Gap of a valence-bond solid of spins 2, 3/2 and 5/2

An infinite chain repeats the sites A, B, C, of spins 2, 3/2, 5/2. H = Σhᵢ has P(7/2) on AB, P(3) + (1/2)P(4) on BC and P(5/2) + (1/2)P(7/2) + (1/3)P(9/2) on CA, where P(J) projects two neighbours on total spin J. Bound the bulk gap Δ.

All bounds are rounded outwards (lower ones down, upper ones up). The percentage width comes from the printed bounds, as does the percentage after “at least”, which is rounded down.

The ground state Ω has n = 1, 2, 3 spin-½ singlets on AB, BC, CA, which caps J at 5/2, 2, 3/2, and is unique by the AKLT argument. With x = Sᵢ·Sᵢ₊₁:
AB: J = 1/2, 3/2, 5/2, 7/2 has x = −9/2, −3, −1/2, 3, so h = (2x + 9)(x + 3)(2x + 1)/630
BC: J = 1, 2, 3, 4 has x = −21/4, −13/4, −1/4, 15/4, so h = −(4x + 21)(4x + 13)(148x − 635)/161280
CA: J = 1/2, 3/2, 5/2, 7/2, 9/2 has x = −7, −11/2, −3, 1/2, 5, so h = (x + 7)(2x + 11)(50x² − 307x + 330)/34020

Upper bounds. The single mode ΣuᵢSᵢᶻΩ is orthogonal to Ω. Sᵢᶻ raises a bond's total spin J by at most 1, so the bond costs K|uᵢ − uᵢ₊₁|², with K the product of the top J's probability, the mean squared matrix element and the first penalty. Correlations are ⟨SᵢᶻSⱼᶻ⟩ = (Sᵢ+1)(Sⱼ+1)/3 times −n/(n+2) for each bond between.
bond | J: probability | squared element | K | −n/(n+2)
AB | 1/2: 1/4, 3/2: 2/5, 5/2: 7/20 | 5/2 → 7/2: 8/21 | 2/15 | −1/3
BC | 1: 9/16, 2: 7/16 | 2 → 3: 32/45 | 14/45 | −1/2
CA | 1/2: 8/15, 3/2: 7/15 | 3/2 → 5/2: 6/5 | 14/25 | −3/5
For uᵢ = (−1)ⁱ a cell has energy 904/225 and squared norm 200/9, so Δ ≤ 113/625. Multiplying uᵢ by 2, 3, 1 on A, B, C changes these to 3004/225 and 689/9, so Δ ≤ 0.175. Optimizing a plane wave that alters Ω's matrix-product tensors on 1, 2, 3 sites (17, 72, 372 parameters, 0.5 s) gives Δ ≤ 0.175, 0.144, 0.140 at a phase per cell of π. On 2 sites, waves with Sᶻ = 0, 1, 2 give 0.144, 0.144, 0.369.

On three sites the penalized spins of the two bonds overlap by 6j symbols. The lowest sectors of h₁ + h₂ with several states in which both bonds can be penalized:
sites | total spin | bond spins | overlaps | least nonzero level
ABC | 2 | 7/2 × 3,4 | [[3√42/70,√10/70]] | 4900E³ − 12250E² + 9417E − 2256 = 0, E = 0.4971
ABC | 3 | 7/2 × 3,4 | [[3√35/35,1/7]] | 490E³ − 1225E² + 849E − 177 = 0, E = 0.4227
ABC | 4 | 7/2 × 3,4 | [[√231/21,√5/7]] | 294E³ − 735E² + 419E − 55 = 0, E = 0.1895
ABC | 5 | 7/2 × 3,4 | [[3√14/14,√70/14]] | 28E² − 70E + 33 = 0, E = (35 − √301)/28
BCA | 1 | 3 × 5/2 | [[√3/5]] | 25E² − 50E + 22 = 0, E = (5 − √3)/5
BCA | 2 | 3,4 × 5/2,7/2 | [[13√14/70,3√42/70], [3√30/70,√10/70]] | 49000E⁴ − 147000E³ + 132325E² − 44930E + 4704 = 0, E = 0.1900
BCA | 3 | 3,4 × 5/2,7/2,9/2 | [[11√42/140,13√105/210,√210/84], [3√30/28,5√3/42,√6/84]] | 0.3322
BCA | 4 | 3,4 × 5/2,7/2,9/2 | [[−√210/28,19√21/126,√330/36], [5√22/28,√55/14,1/√56]] | 63504E³ − 211680E² + 205411E − 51090 = 0, E = 0.3816
CAB | 2 | 5/2,7/2 × 7/2 | [[9√3/35], [4/35]] | 2450E³ − 6125E² + 4398E − 966 = 0, E = 0.4616
CAB | 3 | 5/2,7/2,9/2 × 7/2 | [[9√30/70], [4√3/21], [√6/42]] | 4410E⁴ − 12495E³ + 10063E² − 2995E + 288 = 0, E = 0.1960
CAB | 4 | 5/2,7/2,9/2 × 7/2 | [[√110/14], [4√11/21], [√70/42]] | 2646E³ − 7497E² + 5449E − 1093 = 0, E = 0.3424
CAB | 5 | 7/2,9/2 × 7/2 | [[4√21/21], [√105/21]] | 126E² − 231E + 68 = 0, E = (77 − √2121)/84
Over all sectors, listed or not, the nonzero levels are at least 0.1894 on ABC; 0.1899 on BCA; 0.1959 on CAB. As H² ≥ Σ(hᵢ + hᵢ₊₁)² − Σhᵢ², and h² is at most its largest weight times h, H² ≥ γH holds with γ, set by BC, equal to 0.1894 + 0.1899 − 1, which is not positive.

Lower bounds. Let εₘ be the least nonzero level of m consecutive terms with open ends. Terms more than 1 apart commute, so their products are ≥ 0, and ‖h‖ ≤ 1. Squaring the block and adding its translates, as Knabe did, then gives Δ ≥ (mεₘ − 1)/(m − 1), which no length below makes positive. Gosset and Mozgunov's weights j(m + 1 − j) on the terms give (35/32)(ε₅ − 1/7) at m = 5. More flexibly, a semidefinite program makes Σᵢⱼhᵢhⱼ/(m − |i − j|) − γΣhᵢ/m + Y⊗1 − 1⊗Y ≥ 0 on the block, where Y acts on the excited states of m − 1 terms, within each total spin. Over all translates Y cancels and only distant products are missing, so H² ≥ γH and Δ ≥ γ.
m | largest matrix | εₘ ≥ | its total spin and sites | Gosset–Mozgunov | unknowns in Y | γ | seconds
2 | 4 | 0.1894 | 4, ABC | none | 6 | fails (≈ −0.53) | 0.05
3 | 17 | 0.1677 | 3/2, BCAB | none | 87 | 0.0280 | 0.3
4 | 72 | 0.1575 | 7/2, ABCAB | none | 1456 | 0.127 | 3
5 | 262 | 0.1645 | 1, ABCABC | 0.0236 | – | not run | 0.8

What mattered at m = 4. Each version of that inequality is limited by a worst block state (uncertified), whose products at distance 0, 1, … add up to about the best γ, in units of its energy. With Y = 0 it has 14, 34, 37, 15% of its energy on successive terms, whereas Y forces equal shares, on average over where the block starts.
version | % of its energy in the leading parts of h | products by distance | γ
Y = 0 | CA(5/2): 32, BC(3): 30, AB(7/2): 29, CA(7/2): 5, the rest: 4 | 0.956, −1.143, 0.136, 0.003 | none
no products beyond distance 1 | AB(7/2): 31, BC(3): 30, CA(5/2): 29, CA(7/2): 6, the rest: 4 | 0.950, −1.088 | none
full | CA(5/2): 33, BC(3): 32, AB(7/2): 29, CA(7/2): 3, the rest: 3 | 0.969, −0.972, 0.124, 0.007 | 0.127

So 0.127 ≤ Δ ≤ 0.140, a width of 9.3% of the upper bound. The bound from the best explicit u above is too high by at least 25%.